The hyperfine ground state of a manganese ion with 19 nuclei

A spin 2, S₁, has H = Σ A S₁·I (model values, MHz) with 1 × ⁵⁵Mn (I = 5/2, A = 50), 12 × ¹H (I = 1/2, A = 5) and 6 × ¹⁴N (I = 1, A = 2). Bound the lowest energy E₀.

Bounds are rounded outwards (lower ones down, upper ones up), term by term in the sums for δ. Errors come from the printed bounds.

E₀ is at least the sum of the minima of H's parts, and for spins a ≤ b a dot product lies between −a(b+1) and ab. Nucleus by nucleus, E₀ ≥ −50×2×(5/2 + 1) − 12×5×(1/2)×(2 + 1) − 6×2×1×(2 + 1) = −476.

Call the groups' total spins S₂ to S₄. A star of bonds has no sign problem, so by Perron–Frobenius the ground state has each at its largest size, K = 5/2 for S₂, 12×1/2 = 6 for S₃ and 6×1 = 6 for S₄. Lieb–Mattis gives its total spin, S = |5/2 + 6 + 6 − 2| = 25/2. The collinear state gives E₀ ≤ −2×(50×5/2 + 5×6 + 2×6) = −334, and group by group E₀ ≥ −50×2×(5/2 + 1) − 5×2×(6 + 1) − 2×2×(6 + 1) = −448.

Slice the couplings into nested layers, each with one coupling to a sum of spins S(…):
  45 S₁·S₂ ≥ −45×2×(5/2 + 1) = −315
  3 S₁·S(2,3) ≥ −3×2×(17/2 + 1) = −57
  2 S₁·S(2,3,4) ≥ −2×2×(29/2 + 1) = −62
So E₀ ≥ −434.

Split S₁ into 4 spins 1/2, and minimize each alone. For spin 1/2 and A > 0 the ground state has every group up and the central spin down, mixed with single flip-flops. Its energy is −ΣAK/2 − δ, where the secular equation reads δ = Σ A²K/(2ΣAK + 2δ − A). Here 2ΣAK = 334 and A²K = 50²×5/2 = 6250, 5²×6 = 150, 2²×6 = 24. The right side falls with δ, so upper and lower bounds alternate, starting from half the largest A:
  δ ≤ 25 gives δ ≥ 6250/334 + 150/379 + 24/382 ≥ 18.71 + 0.39 + 0.06 = 19.16
  δ ≥ 19.16 gives δ ≤ 6250/322.32 + 150/367.32 + 24/370.32 ≤ 19.4 + 0.41 + 0.07 = 19.88
  δ ≤ 19.88 gives δ ≥ 6250/323.76 + 150/368.76 + 24/371.76 ≥ 19.304 + 0.406 + 0.064 = 19.774
  δ ≥ 19.774 gives δ ≤ 6250/323.548 + 150/368.548 + 24/371.548 ≤ 19.318 + 0.408 + 0.065 = 19.791
So E₀ ≥ −4×(334/4 + 19.791) = −413.164.

From above, couple spins of sizes a and b to c (a ⊗ b → c), step by step. In a coupled state Sᵢ acts as gᵢS(X) (projection theorem), with g = 1 at first. Joining X to Y adds the energy G times the product S(X)·S(Y), where G = Σ A gᵢgⱼ over the bonds between them:
  Align S(3,4) to 12: g = 1/2.
  S₁ with S₂, 2 ⊗ 5/2 → 1/2: product (0.75 − 6 − 8.75)/2 = −7, G = 50, energy −350; g scales by (6 − 7)/0.75 = −4/3 and 7/3.
  S(1,2) with S(3,4), 1/2 ⊗ 12 → 25/2: product (168.75 − 0.75 − 156)/2 = 6, G = 5×(−4/3)×(1/2) + 2×(−4/3)×(1/2) = −14/3, energy −28.
So E₀ ≤ −350 − 28 = −378, with S = 25/2.

Diagonalizing 35 states certifies −404.31 ≤ E₀ ≤ −404.30 MHz. Measured from the upper end, and relative to the 70.3 that it gains below the collinear state, the errors are 102% for nuclei, 62% for groups, 42% for layers, 13% for δ and 37% for the coupled state. At total Sᶻ = 25/2, ⟨Sᶻ⟩ ≈ −1.499 for S₁, 2.025 for S₂, 5.978 for S₃ and 5.996 for S₄.